Exact dimer ground states of a spin-½ chain with two dimers per cell

Each cell n ∈ ℤ has spins aₙ, bₙ, cₙ and dₙ of length ½ (ħ = 1), in that order. With Tₙ = aₙ + bₙ and Uₙ = cₙ + dₙ,

H = D + λV, D = Σₙ [0.5 Tₙ² + 0.5 Uₙ²], V = Σₙ [cₙ·Tₙ + dₙ·Tₙ + 2 aₙ₊₁·Uₙ].

Singlets on these dimers have energy 0. Bracket the range −λ₋ ≤ λ ≤ λ₊ in which no state is lower.

Bounds are rounded outwards (lower ones down, upper ones up). Percentages come from the printed bounds.

If C is a spin, or a sum of spins, outside a dimer of total spin T, and has length at most ℓ, then −r T²/2 ≤ C·T ≤ ℓ T²/2, with r = 1 for ℓ = ½ and ℓ + 1 otherwise, the triplet being the worst case. H ≥ 0 as long as each dimer's term in D pays for its terms in λV.

For λ > 0, the terms of V, grouped by dimer, obey (cₙ + dₙ)·Tₙ ≥ −2 Tₙ²/2 and 2 aₙ₊₁·Uₙ ≥ −2 Uₙ²/2, so λ₊ ≥ 1/2. H is also the sum of the translates of

0.5 T₂² + 0.25 U₁² + 0.25 U₂² + λ[c₂·T₂ + d₂·T₂ + 1.25 a₂·U₁ + 0.75 a₃·U₂],

which on c₁…a₃ first turns negative at |λ| = 0.5677 for total spin ½, 0.6847 for 3/2 and 1.7411 for 5/2 (and no sooner for any other), so λ₊ ≥ 0.567.

Any state with ⟨λV⟩ < 0 wins once |λ| > ⟨D⟩/|⟨V⟩|. Trial states that gained little or nothing are left out. As a product state that repeats every cell, couple b₁ with c₁ to a singlet, so that ⟨b₁·c₁⟩ = −3/4; likewise d₁ with a₂. Per cell this has ⟨D⟩ = 3/2 and ⟨V⟩ = −9/4, so λ₊ ≤ 2/3. The best state of a finite run, with singlets elsewhere, gives λ₊ ≤ 0.6576 on c₁…b₃ (total spin 1) and 0.6277 on c₁…b₄ (1). Matrix-product states of bond dimension χ give λ₊ ≤ 1.7559/3.0231 ≤ 0.5809 (χ = 4) and 1.6952/2.9471 ≤ 0.5753 (χ = 8). Sharing each term among its copies in a cluster, equally or optimally, gives these lower bounds on λ₊:

best cluster tried of each length | equal shares | optimized | short of 0.5753 by | time
a₁…a₂ | 0.4999 | 0.4999 | 13% | 0.02 s
a₁…b₂ | 0.4999 | 0.557 | 3.2% | 0.03 s
c₁…a₃ | 0.4999 | 0.5676 | 1.3% | 0.04 s
a₁…d₂ | 0.390 | 0.5711 | 0.73% | 0.05 s
a₁…a₃ | 0.4999 | 0.5734 | 0.33% | 0.1 s
a₁…b₃ | 0.546 | 0.5735 | 0.31% | 0.2 s
a₁…c₃ | 0.555 | 0.5736 | 0.30% | 0.9 s
a₁…d₃ | 0.471 | 0.5747 | 0.10% | 4 s

So 0.5747 ≤ λ₊ ≤ 0.5753. The lower bound comes from the row a₁…d₃, and the upper from the state with χ = 8, by separate certificates that are not printed.

For λ < 0, the terms of −V, grouped by dimer, obey −(cₙ + dₙ)·Tₙ ≥ −Tₙ²/2 and −2 aₙ₊₁·Uₙ ≥ −Uₙ²/2, so λ₋ ≥ 1.

As a product state that repeats every cell, point a₁, b₁, c₁, d₁ up. Per cell this has ⟨D⟩ = 2 and ⟨V⟩ = 2, so λ₋ ≤ 1. So λ₋ = 1 exactly.